Be₂⁷⁺ at a bond length of 1, lowest σu state: a moment bootstrap for the energy, and which identities to add

An electron moves around two fixed nuclei on the z axis: A, of charge 4, at z = −0.5, and B, of charge 4, at z = 0.5. Its distances are a from A and b from B. E is the lowest level with angular momentum 0 about the z axis that is odd in z. In atomic units, without the constant Coulomb energy between A and B,
  H = −∇²/2 + V, with V = −4/a − 4/b.
A large variational calculation gives E ≈ −11.1288 (computed), and the continuum for this symmetry starts at 0. The task is to prove a lower bound without a basis set.

The configurations are |a − b| ≤ 1 ≤ a + b. Let c = (a² + b² − 1)/(2ab), the cosine of the angle between the directions to A and B. Also z = (a² − b²)/2. The lowest state is unique and has no nodes beyond those that its symmetry forces, so it is χ times a function of a and b that is symmetric in a and b, where χ = z. As ∇²χ = 0, ∇²(χf) = χΔf, where Δf = ∇²f + 2∇χ·∇f/χ. Then
  |∇a|² = 1, |∇b|² = 1, ∇a·∇b = c, Δa = 1/(az) + 4/a, Δb = 4/b − 1/(bz).

Let ψ be the lowest state, ⟨X⟩ the mean of X with weight |ψ|², and g = ∇ ln(ψ/χ). For any function f, ⟨f(H − E)⟩ = 0, which after integrating by parts reads
  ⟨f|g|²/2 + f(V − E) − Δf/4⟩ = 0.
For any vector field Y, integrating by parts gives
  ⟨Y·g + div Y/2⟩ = 0,
where div includes the weight |χ|², so that div(h∇v) = ∇h·∇v + hΔv. Here Y and ∇f must stay bounded near the charges, have no jumps, and grow at most like a power, so that no boundary term is left. The bootstrap keeps a few of these identities, forgets that they come from a wave function, and allows any probability distribution of the configuration and of g that satisfies them. The bound is the lowest energy of any allowed distribution. An identity that this distribution already satisfies can't improve it alone. One that it violates may not either, if other distributions tie with it. To prove a bound, add the identities with multipliers, so that f and Y become sums. Completing the square in g gives
  ⟨f(V − E) − Δf/4 + div Y/2 − |Y|²/(2f)⟩ ≤ 0, provided that f ≥ 0.
So if the function in these brackets is nowhere negative with E₀ in place of E, then (E − E₀)⟨f⟩ ≥ 0, and E ≥ E₀. “Proved” means that this was verified rigorously for all configurations by Bernstein subdivision. Proved bounds are rounded down, and the gaps and their percentages come from the bounds and E as printed. Limits are for ε → 0⁺, and a vanishing probability can still add to a mean that is large there. The distributions are rounded, so they meet even the kept identities only to within about 3% of their terms.

Each round scans a list of 16 simple identities for single additions, taking each f with its matching Y. It also looks for groups, by adding all the identities up to some degree and, if they gain, dropping the least useful in turn. It sets aside additions that gain too little, are numerically doubtful, or would bring more than 6 new identities or 17 in all. Of the rest it keeps the one with the largest estimate of ln(old gap/new gap)/(n + 1), even if another has a better bound. Here n is the number of identities added, and the gap is to the computed E. Any other additions shown are picked afterwards, and only if their bounds are worse and don't nearly tie. The tests on the distributions also come afterwards, and play no part in the choice.

Start with (1) and (2):
  (1) f = 1: ⟨|g|²⟩/2 − 4⟨1/a⟩ − 4⟨1/b⟩ − E = 0.
  (2) Y = ∇a + ∇b: ⟨∇a·g⟩ + ⟨∇b·g⟩ + ⟨1/(az)⟩/2 − ⟨1/(bz)⟩/2 + 2⟨1/a⟩ + 2⟨1/b⟩ = 0.
With f = 1 and Y = 4∇a + 4∇b, E ≥ −32 is proved, which leaves a gap of 21 to the computed E.
The allowed distribution with the lowest energy is about this one (computed), which no wave function has:
  probability 1 at a = 1/ε + 1, b = 1/ε (far away, on the axis, on the side of B), with g = −4∇a − 4∇b
  probability 16ε at a = 1 + ε, b = ε (at B), with g = −4∇a − 4∇b

Round 1. Some of the candidate identities, tested on this distribution with E = −32:
  (3) f = a + b: ⟨(a + b)|g|²⟩/2 − ⟨1/(az)⟩/4 + ⟨1/(bz)⟩/4 − ⟨1/a⟩ − ⟨1/b⟩ − 8 − 4⟨a/b⟩ − 4⟨b/a⟩ − E⟨a + b⟩ = 0.
    Here the left side tends to +∞.
  (4) Y = a∇b + b∇a: ⟨b∇a·g⟩ + ⟨a∇b·g⟩ − ⟨a/(bz)⟩/2 + ⟨b/(az)⟩/2 + 2⟨a/b⟩ + 2⟨b/a⟩ + ⟨c⟩ = 0.
    Here the left side tends to −∞.
  (5) f = a³ + b³: ⟨(a³ + b³)|g|²⟩/2 − 3⟨a/z⟩/4 + 3⟨b/z⟩/4 − 9⟨a⟩/2 − 9⟨b⟩/2 − 4⟨a³/b⟩ − 4⟨a²⟩ − 4⟨b³/a⟩ − 4⟨b²⟩ − E⟨a³ + b³⟩ = 0.
    Here the left side tends to +∞.
  (6) Y = a³∇b + b³∇a: ⟨b³∇a·g⟩ + ⟨a³∇b·g⟩ − ⟨a³/(bz)⟩/2 + ⟨b³/(az)⟩/2 + 2⟨a³/b⟩ + 2⟨b³/a⟩ + 3⟨a²c⟩/2 + 3⟨b²c⟩/2 = 0.
    Here the left side tends to −∞.
  (7) Y = a³∇a + b³∇b: ⟨a³∇a·g⟩ + ⟨b³∇b·g⟩ + ⟨a²/z⟩/2 − ⟨b²/z⟩/2 + 7⟨a²⟩/2 + 7⟨b²⟩/2 = 0.
    Here the left side tends to −∞.
Adding identities to those kept so far would give (computed):
  (3) and (4): E ≥ −11.8
  (5), (6) and (7): E ≥ −13.8
Keep (3) and (4). Leaving one of them out would give, for example (computed):
  (3) alone: E ≥ −20.0
With f = 1 + 1.6a + 1.6b and Y = (5.56 + 6b)∇a + (5.56 + 6a)∇b, E ≥ −11.79 is proved, which leaves a gap of 0.66.
The allowed distribution with the lowest energy is about this one (computed), which no wave function has:
  probability 0.63 at a = 1.27, b = 0.27 (on the axis, on the side of B), with g = −2.07∇a − 3.8∇b
  probability 0.37 at a = 0.855, b = 0.145 (between A and B, on the side of B), with g = −2.47∇a − 4.11∇b

Round 2. Some of the candidate identities, tested on this distribution with E = −11.79:
  (8) f = ab: ⟨ab|g|²⟩/2 + ⟨a/(bz)⟩/4 − ⟨b/(az)⟩/4 − ⟨a/b⟩ − ⟨b/a⟩ − 4⟨a⟩ − 4⟨b⟩ − ⟨c⟩/2 − E⟨ab⟩ = 0.
    Here the left side is 3.78 + 2.50 − 0.09 − 5.15 − 0.20 − 4.47 − 0.90 − 0.13 + 3.09 ≈ −1.57.
  (9) Y = ab∇a + ab∇b: ⟨ab∇a·g⟩ + ⟨ab∇b·g⟩ − ⟨a/z⟩/2 + ⟨b/z⟩/2 + ⟨a(5 + c)⟩/2 + ⟨b(5 + c)⟩/2 = 0.
    Here the left side is −1.19 − 1.34 − 0.97 + 0.19 + 3.03 + 0.62 ≈ 0.34.
  (10) Y = a∇a + b∇b: ⟨a∇a·g⟩ + ⟨b∇b·g⟩ + 5 = 0.
    Here the left side is −4.18 − 1.09 + 5.00 ≈ −0.27.
Adding identities to those kept so far would give (computed):
  (8) and (9): no gain (meaning under about 1% of what is left to gain)
  (10): E ≥ −11.51
Keep (10). With f = 1 + 0.14a + 0.14b and Y = (3.733 − 1.5a + b)∇a + (3.733 + a − 1.5b)∇b, E ≥ −11.51 is proved, which leaves a gap of 0.38.
The allowed distribution with the lowest energy is about this one (computed), which no wave function has:
  probability 0.77 at a = 1.2, b = 0.32 (on the side of B), with g = −1.86∇a − 3.67∇b
  probability 0.23 at a = 0.895, b = 0.105 (between A and B, on the side of B), with g = −2.19∇a − 3.92∇b

Round 3. Some of the candidate identities, tested on this distribution with E = −11.51:
  (11) f = a²b + ab²: ⟨(a²b + ab²)|g|²⟩/2 + ⟨a²/(bz)⟩/4 + ⟨a/z⟩/2 − ⟨b²/(az)⟩/4 − ⟨b/z⟩/2 − ⟨a²/b⟩ − 5⟨a⟩/2 − ⟨b²/a⟩ − 5⟨b⟩/2 − 4⟨a²⟩ − 8⟨ab⟩ − ⟨ac⟩ − 4⟨b²⟩ − ⟨bc⟩ − E⟨a²b + ab²⟩ = 0.
    Here the left side is 6.00 + 2.41 + 0.95 − 0.03 − 0.21 − 5.22 − 2.82 − 0.07 − 0.68 − 5.17 − 2.54 − 0.45 − 0.33 − 0.15 + 5.42 ≈ −2.89.
  (12) Y = a²b∇b + ab²∇a: ⟨ab²∇a·g⟩ + ⟨a²b∇b·g⟩ − ⟨a²/z⟩/2 + ⟨b²/z⟩/2 + 5⟨a²⟩/2 + 5⟨b²⟩/2 + 2⟨abc⟩ = 0.
    Here the left side is −0.42 − 1.80 − 1.06 + 0.06 + 3.23 + 0.20 + 0.37 ≈ 0.58.
  (8) as above.
    Here the left side is 3.96 + 2.32 − 0.09 − 4.85 − 0.23 − 4.52 − 1.08 − 0.16 + 3.65 ≈ −1.00.
  (9) as above.
    Here the left side is −1.28 − 1.51 − 0.95 + 0.21 + 3.05 + 0.75 ≈ 0.27.
  (13) f = a² + b²: ⟨(a² + b²)|g|²⟩/2 − 5 − 4⟨a²/b⟩ − 4⟨a⟩ − 4⟨b²/a⟩ − 4⟨b⟩ − E⟨a² + b²⟩ = 0.
    Here the left side is 16.1 − 5.0 − 20.9 − 4.5 − 0.3 − 1.1 + 15.8 ≈ 0.1.
  (14) Y = a²∇b + b²∇a: ⟨b²∇a·g⟩ + ⟨a²∇b·g⟩ − ⟨a²/(bz)⟩/2 + ⟨b²/(az)⟩/2 + 2⟨a²/b⟩ + 2⟨b²/a⟩ + ⟨ac⟩ + ⟨bc⟩ = 0.
    Here the left side is −0.3 − 5.8 − 4.8 + 0.05 + 10.4 + 0.1 + 0.4 + 0.1 ≈ 0.2.
  (15) Y = a²∇a + b²∇b: ⟨a²∇a·g⟩ + ⟨b²∇b·g⟩ + ⟨a/z⟩/2 − ⟨b/z⟩/2 + 3⟨a⟩ + 3⟨b⟩ = 0.
    Here the left side is −4.62 − 0.40 + 0.95 − 0.21 + 3.39 + 0.81 ≈ −0.08.
  (16) Y = a²b∇a + ab²∇b: ⟨a²b∇a·g⟩ + ⟨ab²∇b·g⟩ + 6⟨ab⟩ + ⟨a²c⟩/2 + ⟨b²c⟩/2 = 0.
    Here the left side is −1.55 − 0.48 + 1.90 + 0.30 + 0.03 ≈ 0.20.
Adding identities to those kept so far would give (computed):
  (8) and (9): no gain
  (13), (14) and (15): E ≥ −11.35
  (11), (12) and (16): E ≥ −11.32
Keep (11), (12) and (16). Leaving one of them out would give, for example (computed):
  (11) and (12) alone: no gain
  (11) and (16) alone: no gain
With f = 1 + 0.61a + 0.61b and Y = (4.245 − 0.8a + 2.5b − a²b + ab²)∇a + (4.245 + 2.5a − 0.8b + a²b − ab²)∇b, E ≥ −11.322 is proved, which leaves a gap of 0.19.

Round 4. Adding identities to those kept so far would give (computed):
  (8) and (9): E ≥ −11.240
  (13), (14) and (15): E ≥ −11.258
  (15): E ≥ −11.313
Keep (8) and (9). Leaving one of them out would give, for example (computed):
  (9) alone: E ≥ −11.268
  (8) alone: E ≥ −11.246
With f = 1 + 2.44a + 2.44b − 2ab + 0.12a²b + 0.12ab² and Y = (8.05 − 0.7a + 6.05b − 2ab + 0.1a²b + 0.01ab²)∇a + (8.05 + 6.05a − 0.7b − 2ab + 0.01a²b + 0.1ab²)∇b, E ≥ −11.243 is proved, which leaves a gap of 0.11.

Round 5. Adding identities to those kept so far would give (computed):
  (15): E ≥ −11.191
  (13), (14) and (15): E ≥ −11.161
  (7): E ≥ −11.217
  (14): E ≥ −11.193
Keep (13), (14) and (15). Leaving one of them out would give, for example (computed):
  (13) and (15) alone: E ≥ −11.163
With f = 1 + 5.2a + 5.2b − 1.5a² − 6.7ab − 1.5b² + 1.47a²b + 1.47ab² and Y = (13.037 − 2.53a + 7.75b − 0.7a² − 7ab − 2b² + 1.1a²b + 2.5ab²)∇a + (13.037 + 7.75a − 2.53b − 2a² − 7ab − 0.7b² + 2.5a²b + 1.1ab²)∇b, E ≥ −11.162 is proved, which leaves a gap of 0.033.
One more round was tried, but did not end in a better proved bound.

With 13 identities, the gap is 0.16% of the first one, and 0.30% of the binding energy.